Three different atoms in a one-dimensional trap

Atoms A, B and C of masses 6, 1 and 1 move on a continuous line, each in a harmonic trap with ħ = ω = 1. Pairs repel by gδ(x − x′), with g(AB) = 2, g(AC) = 3 and g(BC) = 10. E is the lowest level of even parity of the internal motion, without the centre of mass's ½.

Bounds are rounded outwards (lower ones down, upper ones up). Gaps come from the printed numbers.

In mass-scaled coordinates this is a plane oscillator, where a pair of reduced mass μ makes a δ line of strength γ = g√μ: 2√(6/7) = 1.8516 for AB, 3√(6/7) = 2.7775 for AC and 10√(1/2) = 7.0711 for BC. Each ordering fills a wedge of angle φ, with cos²φ = (6/7) × (6/7)/6² = 1/49 (81.79°) for BAC, cos²φ = (6/7) × (1/2)/1² = 3/7 (49.11°) for ABC and cos²φ = (6/7) × (1/2)/1² = 3/7 (49.11°) for ACB. Free levels are 1, 3, 3, 3, 5, 5, 5, 5, …, and hard cores on all three pairs give 1 + 180°/81.79° in BAC, so 1 ≤ E ≤ 3.201.

In the free state with (0, 0) quanta along and across AB, √π V = 1.8516 + 2.7775 + 7.0711 ≈ 11.700, so first order estimates 1 + 11.700/√π = 7.601, beyond even the hard-core value.

Weinstein weakens each line by letting it act on only n Hermite modes. With G their free resolvent, each negative eigenvalue of 1/γ + G(ε) is a level lifted above ε. Take ε = 2.3 and the mode exp(−x²/2), which leaves 1.8 for the motion across. On one line G = Γ(−0.65)/2Γ(−0.15) = 0.2641. Between lines √π G = Σⱼ C(2j, j) 4⁻ʲ cos²ʲφ/(2j + 1 − ε):
AB and AC: −1/1.3 + (1/98)/0.7 + (3/19208)/2.7 + 2.66×10⁻⁶/4.7 + 4.74×10⁻⁸/6.7 + …, so the whole series gives G = −0.4257
AB and BC: −1/1.3 + (3/14)/0.7 + (27/392)/2.7 + (135/5488)/4.7 + 0.00922/6.7 + …, so G = −0.2428
AC and BC: −1/1.3 + (3/14)/0.7 + (27/392)/2.7 + (135/5488)/4.7 + 0.00922/6.7 + …, so G = −0.2428.
On AB, AC and BC, 1/γ + G = [[0.5401 + 0.2641, −0.4257, −0.2428], [−0.4257, 0.3600 + 0.2641, −0.2428], [−0.2428, −0.2428, 0.1414 + 0.2641]], with eigenvalues −0.0055, 0.688 and 1.15. Of one free level under 2.3, none can stay, so E ≥ 2.3. At 2.35, [[0.854, −0.409, −0.213], [−0.409, 0.674, −0.213], [−0.213, −0.213, 0.455]] lifts zero of one, too few.

Rayleigh–Ritz with polynomials in each wedge's polar coordinates gives upper bounds. Gaps are relative to the shift from 1, about 1.69.
n | trial functions | lower | upper | gap | time
1 | 7 | 2.30 | 2.84 | 32% | 70 ms
2 | 19 | 2.662 | 2.697 | 2.1% | 70 ms
4 | 61 | 2.6888 | 2.6938 | 0.30% | 80 ms
8 | 127 | 2.6925 | 2.6937 | 0.071% | 0.13 s
16 | 271 | 2.69336 | 2.69370 | 0.020% | 0.26 s
32 | 433 | 2.69358 | 2.69369 | 0.0065% | 0.68 s
So 2.69358 ≤ E ≤ 2.69369. Eight modes give 2.192 without AB (whose trial ⟨V⟩ is 0.210), 2.147 without AC (whose trial ⟨V⟩ is 0.163) and 2.218 without BC (whose trial ⟨V⟩ is 0.039).

The same methods enclose the other low levels of this symmetry.
level | free | bounds (lower at n = 8) | all cores hard
second | 3 | [3.979031, 3.979103] | 1 + 180°/49.11° ≈ 4.665 in ABC
third | 3 | [4.085262, 4.085336] | 1 + 180°/49.11° ≈ 4.665 in ACB
fourth | 3 | [4.6082, 4.6120] | 3 + 180°/81.79° ≈ 5.201 in BAC
fifth | 5 | [5.100272, 5.100273] | 1 + 360°/81.79° ≈ 5.402 in BAC
sixth | 5 | [5.91634, 5.91657] | 3 + 180°/49.11° ≈ 6.665 in ABC

Scaling all couplings:
g(AB), g(AC), g(BC) | lower at n = 16 | upper
0.2, 0.3, 1 | 1.523053 | 1.523095
1, 1.5, 5 | 2.36099 | 2.36134
4, 6, 20 | 2.92502 | 2.92526
20, 30, 100 | 3.143639 | 3.143737